Quantum bond vibrations in a C₁₈H₁₄ skeleton with three six-membered rings

In a Su–Schrieffer–Heeger model without Coulomb terms, 18 π electrons in all, each of spin ½, move on 18 carbon atoms, bonded along 1–2–3–4–5–6–7–8–3, 5–12–11–10–9–6, 9–13–14–15–16–17–18–13. The one-electron matrix h has −t on each of the 20 bonds, and each t is the coordinate of its own untruncated oscillator, with the potential (t − 1)²/κ and the quantum ω. In units of an unstrained bond's hopping, κ = 0.4 and ω = 0.1. Enclose the ground energy E, counted from the free oscillators' zero-point energy.

Bounds are rounded outwards (lower ones down, upper ones up), and both terms of a bond's energy are rounded so as to lower it. The tables' gaps come from the printed numbers.

At t = 1, det(x + h) = (x − 1)²(x + 1)²(x² − 2)(x¹² − 16x¹⁰ + 94x⁸ − 249x⁶ + 293x⁴ − 132x² + 18). The occupied Hückel levels are −2.431, −2.100, −1.801, −1.414, −1.292, −1.000, −1.000, −0.726, −0.492, which give −24.512. A Lewis structure that doubles 1–2, 3–4, 5–12, 6–9, 7–8, 10–11, 13–18, 14–15, 16–17, at t = 1.4, gives E ≤ −9·2.4 = −21.6.

At any geometry the electrons' energy is at least −tr|X|, with X = h − μ, and tr|X| ≤ tr(A + XA⁻¹X)/2 for every matrix A > 0. That is quadratic in the t's, so H lies above a set of softened harmonic oscillators. For μ = 0 and a diagonal A, each atom adds −A/2. A bond gains −ct², with c the mean of 1/A on its two atoms, and its ground energy is −c/(1 − κc) + (ω/2)(√(1 − κc) − 1).
A = 1.9, as in McClelland's bound, gives E ≥ −18·0.95 − 20(0.6667 + 0.0056) = −30.546. Better, take A = 1.4 on the one atom with one bond, 1.8 on the twelve atoms with two bonds and 2.2 on the five atoms with three bonds:
one bond of type 1–2: c = 40/63, 1 − κc = 47/63, energy −0.8511 − 0.0069
seven bonds of type 2–2: c = 5/9, 1 − κc = 7/9, energy −0.7143 − 0.006
nine bonds of type 2–3: c = 50/99, 1 − κc = 79/99, energy −0.633 − 0.0054
three bonds of type 3–3: c = 5/11, 1 − κc = 9/11, energy −0.5556 − 0.0048
So E ≥ −(1·1.4 + 12·1.8 + 5·2.2)/2 − 1·0.858 − 7·0.7203 − 9·0.6384 − 3·0.5604 = −30.3269.

From above, relaxing the bonds to t = 1 + κp, with p the bond order, moves the levels to −2.98, −2.61, −2.25, −1.76, −1.62, −1.27, −1.25, −0.97, −0.66, at an elastic cost of 3.127. From the unrounded levels, that determinant gives E ≤ −27.628, and mixing in states with one phonon and one electron–hole pair gives E ≤ −27.667 (30 ms). The unrounded levels' HOMO–LUMO gap goes from 0.984 to 1.329. The tables give upper minus lower bound relative to the upper bound's gain over Hückel, here 3.155. The choice A = |X|, with μ at the Fermi level, makes the inequality exact at one geometry. At the relaxed one its diagonal is 1.27, 1.69, 1.96, 1.56, 1.98, 1.93, 1.64, 1.63, 1.90, 1.62, 1.69, 1.60, 1.96, 1.64, 1.69, 1.67, 1.69, 1.64. The first two rows are worked above, and each later bound is a separate certificate with a full matrix A.
A | E ≥ | gap
a number | −30.546 | 91%
by number of bonds | −30.3269 | 84%
|X| with every t ≈ 1.25 | −27.829 | 5.1%
|X| at the relaxed geometry | −27.783 | 3.7%
optimized (6 ms) | −27.782 | 3.6%

At the relaxed geometry the comparison potential touches the true one and is convex, so for classical nuclei that geometry is the global minimum (to 10⁻⁶ in energy). The optimized A leaves frequencies of 0.79 to 0.90 times ω. Against the determinant it loses 0.154, 0.57% of that in the potential's minimum and 99.43% in zero-point energy, while the phonon admixture gains 0.039. Uncertified:
bonds | Hückel p | relaxed t | mean t in the lower bound
1–2 | 0.91 | 1.37 | 1.37
2–3 | 0.41 | 1.15 | 1.15
3–4, 9–10 | 0.66 | 1.27 | 1.27
3–8, 5–12 | 0.55 | 1.22 | 1.22
4–5 | 0.57 | 1.22 | 1.22
5–6 | 0.52 | 1.21 | 1.21
6–7 | 0.56 | 1.22 | 1.22
6–9 | 0.52 | 1.21 | 1.20
7–8 | 0.73 | 1.30 | 1.30
9–13 | 0.38 | 1.14 | 1.14
10–11 | 0.62 | 1.24 | 1.24
11–12 | 0.71 | 1.29 | 1.29
13–14, 13–18 | 0.61 | 1.25 | 1.25
14–15, 17–18 | 0.68 | 1.27 | 1.27
15–16, 16–17 | 0.66 | 1.26 | 1.26

one change | range of relaxed t | E ≥, relaxed A | E ≥, optimized A | E ≤ | gap
ω = 0.03 | as above | −27.675 | −27.675 | −27.640 | 1.1%
ω = 0.3 | as above | −28.089 | −28.082 | −27.736 | 11%
ω = 0.5 | as above | −28.396 | −28.375 | −27.794 | 18%
ω = 1 | as above | −29.162 | −29.086 | −27.910 | 35%
κ = 0.1 | 1.04 to 1.09 | −25.333 | −25.333 | −25.300 | 4.2%
κ = 0.2 | 1.07 to 1.18 | −26.151 | −26.151 | −26.089 | 3.9%
κ = 0.3 | 1.11 to 1.28 | −26.967 | −26.967 | −26.878 | 3.8%
κ = 1.2 | 1.36 to 2.14 | −34.281 | −34.277 | −34.002 | 2.9%
κ = 1.5 | 1.42 to 2.44 | −36.716 | −36.712 | −36.388 | 2.7%